A correlation in the Ising antiferromagnet on the bilayer Lieb lattice with two types of bond

The infinite bilayer Lieb lattice has sites A to F in each cell (x,y). With a bare letter meaning cell 0, the bonds of type 1 are the translates of A–C, A–C(−1,0), A–E, A–E(0,−1), B–D, B–D(−1,0), B–F, B–F(0,−1), C–D and E–F; those of type 2 are the translates of A–B. Each site has a spin + or −, and δᵢⱼ is 1 for equal spins and 0 otherwise. The Boltzmann weight has a factor (1/2)^δᵢⱼ for each bond of type 1 and (1/3)^δᵢⱼ for each bond of type 2. Up to a shift of the energy's zero, that is H = −ΣJσᵢσⱼ with βJ₁ = −0.347 and βJ₂ = −0.549. Bound ⟨δᵢⱼ⟩ on sites A and C(−1,0), averaged over the lattice's symmetries, in any periodic Gibbs state.

Bounds are rounded outwards (lower ones down, upper ones up), and the gaps between them come from the printed numbers.

Averaging over lattice symmetries and reversing all spins keeps a state Gibbs. In a Gibbs state any finite set of free sites has Boltzmann probabilities given its boundary (the Dobrushin–Lanford–Ruelle equations), but the boundary's distribution is unknown. So any quantity's average lies between its least and greatest conditional mean, and terms that average to zero by symmetry may be added to it first. The tables give these conditional means, with one boundary state for each distinct row of means, and in each ⟨X⟩ is the wanted average.

Let site 0 = C be free, with the boundary 1 = A, 2 = A(1,0), 3 = D. Take X = (δ₀₁ + δ₀₂)/2.
boundary | odds +:− | X
+++ | 1:8 | 1/9
++− | 1:2 | 1/3
+−+ | 1:2 | 1/2
X is least at +++, so ⟨X⟩ ≥ 1/9. X is greatest at +−+, so ⟨X⟩ ≤ 1/2.

Let sites 0 = C(−1,0) and 1 = A be free, with the boundary 2 = A(−1,0), 3 = D(−1,0), 4 = C, 5 = E, 6 = E(0,−1), 7 = B. Take X = δ₀₁, Y = δ₀₇, V = δ₂₃ and W = (δ₁₅ + δ₁₆)/2. By symmetry ⟨Y⟩ = ⟨V⟩ and ⟨X⟩ = ⟨W⟩.
boundary | odds ++:+−:−+:−− | X | Y | V | W | X − (6/25)(Y − V) + (1/10)(X − W) | X + (3/22)(Y − V) − (3/19)(X − W)
++++++ | 1:48:8:96 | 97/153 | 49/153 | 1 | 1/17 | 0.855 | 0.4505
+++++− | 3:16:24:32 | 7/15 | 56/75 | 1 | 9/25 | 0.538 | 0.415
++++−+ | 1:12:8:24 | 5/9 | 13/45 | 1 | 1/2 | 0.732 | 0.450
++++−− | 3:4:24:8 | 11/39 | 32/39 | 1 | 1/2 | 0.303 | 0.292
+++−−+ | 1:3:8:6 | 7/18 | 2/9 | 1 | 1/2 | 0.564 | 0.300
+++−−− | 3:1:24:2 | 1/6 | 13/15 | 1 | 1/10 | 0.205 | 0.138
++−+++ | 1:12:8:24 | 5/9 | 13/45 | 1 | 1/5 | 0.762 | 0.402
++−++− | 3:4:24:8 | 11/39 | 32/39 | 1 | 9/13 | 0.284 | 0.322
++−+−− | 3:1:24:2 | 1/6 | 13/15 | 1 | 1/2 | 0.165 | 0.201
++−−−+ | 4:3:32:6 | 2/9 | 7/45 | 1 | 1/5 | 0.427 | 0.104
++−−−− | 12:1:96:2 | 14/111 | 98/111 | 1 | 1/37 | 911/5550 | 0.095
+−++++ | 1:48:2:24 | 1/3 | 49/75 | 0 | 1/25 | 0.206 | 0.376
+−+++− | 3:16:6:8 | 1/3 | 14/33 | 0 | 3/11 | 0.238 | 0.382
+−++−+ | 1:12:2:6 | 1/3 | 13/21 | 0 | 1/2 | 0.168 | 0.444
+−++−− | 3:4:6:2 | 1/3 | 8/15 | 0 | 1/2 | 0.189 | 0.432
+−+−−+ | 2:6:4:3 | 1/3 | 8/15 | 0 | 3/5 | 0.179 | 0.448
+−+−−− | 6:2:12:1 | 1/3 | 13/21 | 0 | 1/7 | 0.204 | 0.388
X − (6/25)(Y − V) + (1/10)(X − W) is least at ++−−−−, so ⟨X⟩ ≥ 911/5550. X + (3/22)(Y − V) − (3/19)(X − W) is greatest at ++++++, so ⟨X⟩ ≤ 0.4505.

Let sites 0 = C(−1,0), 1 = D(−1,0) and 2 = A be free, with the boundary 3 = A(−1,0), 4 = B(−1,0), 5 = B, 6 = C, 7 = E, 8 = E(0,−1). Take X = δ₀₂, Y = (δ₀₃ + δ₁₄ + δ₁₅ + δ₂₆ + δ₂₇ + δ₂₈)/6, V = δ₁₅ and W = δ₀₃. By symmetry ⟨X⟩ = ⟨Y⟩, ⟨X⟩ = ⟨V⟩ and ⟨W⟩ = ⟨V⟩.
boundary | odds +++:++−:+−+:+−−:−++:−+−:−−+:−−− | X | Y | V | W | X + (4/11)(X − Y) + (17/16)(X − V) − (10/9)(W − V) | X − (4/5)(X − Y) + (12/25)(X − V) − (2/11)(W − V)
++++++ | 1:48:8:384:8:96:16:192 | 99/251 | 47/251 | 51/251 | 147/251 | 0.248 | 0.251
+++++− | 1:12:8:96:8:24:16:48 | 27/71 | 151/426 | 15/71 | 39/71 | 0.194 | 0.379
++++−− | 1:3:8:24:8:6:16:12 | 9/26 | 5/12 | 3/13 | 6/13 | 233/1248 | 0.416
+++−−− | 4:3:32:24:32:6:64:12 | 18/59 | 16/59 | 15/59 | 21/59 | 0.258 | 0.284
++−+++ | 3:16:6:32:24:32:12:16 | 19/47 | 37/94 | 22/47 | 19/47 | 0.411 | 0.377
++−++− | 3:4:6:8:24:8:12:4 | 7/23 | 34/69 | 10/23 | 7/23 | 0.242 | 0.416
++−+−− | 3:1:6:2:24:2:12:1 | 4/17 | 20/51 | 7/17 | 4/17 | 0.187 | 0.308
++−−−− | 12:1:24:2:96:2:48:1 | 13/62 | 27/124 | 25/62 | 13/62 | 0.216 | 0.158
+−++++ | 1:48:2:96:8:96:4:48 | 49/101 | 55/202 | 51/101 | 49/101 | 0.564 | 0.309
+−+++− | 1:12:2:24:8:24:4:12 | 13/29 | 38/87 | 15/29 | 13/29 | 0.456 | 0.41852
+−++−− | 1:3:2:6:8:6:4:3 | 4/11 | 16/33 | 6/11 | 4/11 | 0.328 | 0.406
+−+−−− | 4:3:8:6:32:6:16:3 | 7/26 | 17/52 | 15/26 | 7/26 | 0.263 | 0.224
+−−+++ | 6:32:3:16:48:64:6:8 | 27/61 | 52/183 | 11/61 | 19/61 | 0.633 | 0.418
+−−++− | 6:8:3:4:48:16:6:2 | 9/31 | 23/62 | 5/31 | 7/31 | 0.326 | 0.405
+−−+−− | 12:4:6:2:96:8:12:1 | 9/47 | 37/141 | 7/47 | 8/47 | 0.187 | 0.265
+−−−−− | 48:4:24:2:384:8:48:1 | 27/173 | 91/1038 | 25/173 | 26/173 | 0.187 | 0.106
X + (4/11)(X − Y) + (17/16)(X − V) − (10/9)(W − V) is least at ++++−−, so ⟨X⟩ ≥ 233/1248. X − (4/5)(X − Y) + (12/25)(X − V) − (2/11)(W − V) is greatest at +−+++−, so ⟨X⟩ ≤ 0.4186.

Using every such identity gives a linear program for the boundary states' probabilities. Each row below adds one set of free sites, which replaces any that it contains. Gaps are relative to |⟨δᵢⱼ⟩ − 1/2|, the distance from random states, which is 0.203 at the Monte Carlo estimate ⟨δᵢⱼ⟩ ≈ 0.297.
region added | unknowns | ⟨δᵢⱼ⟩ ≥ | ⟨δᵢⱼ⟩ ≤ | gap | time
each single site | 9 | 0.134 | 0.500 | 180% | 0.01 s
C, D | 11 | 0.159 | 0.500 | 168% | 0.01 s
C(−1,0), A | 29 | 0.176 | 0.428 | 124% | 0.02 s
A, B | 51 | 0.177 | 0.423 | 121% | 0.04 s
C(−1,0), D(−1,0), A | 46 | 0.195 | 0.403 | 102% | 0.03 s
C(−1,0), A, C | 76 | 0.199 | 0.391 | 95% | 0.06 s
C(−1,0), D(−1,0), A, C | 70 | 0.205 | 0.384 | 88% | 0.04 s
C(−1,0), D(−1,0), A, C, D | 52 | 0.205 | 0.383 | 88% | 0.04 s
C(−1,0), D(−1,0), A, B, C, D | 34 | 0.211 | 0.374 | 80% | 0.03 s
E(0,−1), C(−1,0), D(−1,0), A, B, C, D | 80 | 0.222 | 0.337 | 57% | 0.2 s

In row 10, the range is [0.176, 0.417] from one region and its own symmetries alone, the same with identities between single sites and [0.222, 0.339] with those between pairs. With the weight (1/2)^(δᵢⱼ) changed to w^(δᵢⱼ), row 10 gives [0.010, 0.264] at w = 1/5, [0.062, 0.288] at w = 1/3, [0.370, 0.397] at w = 2/3 and [0.438, 0.443] at w = 4/5.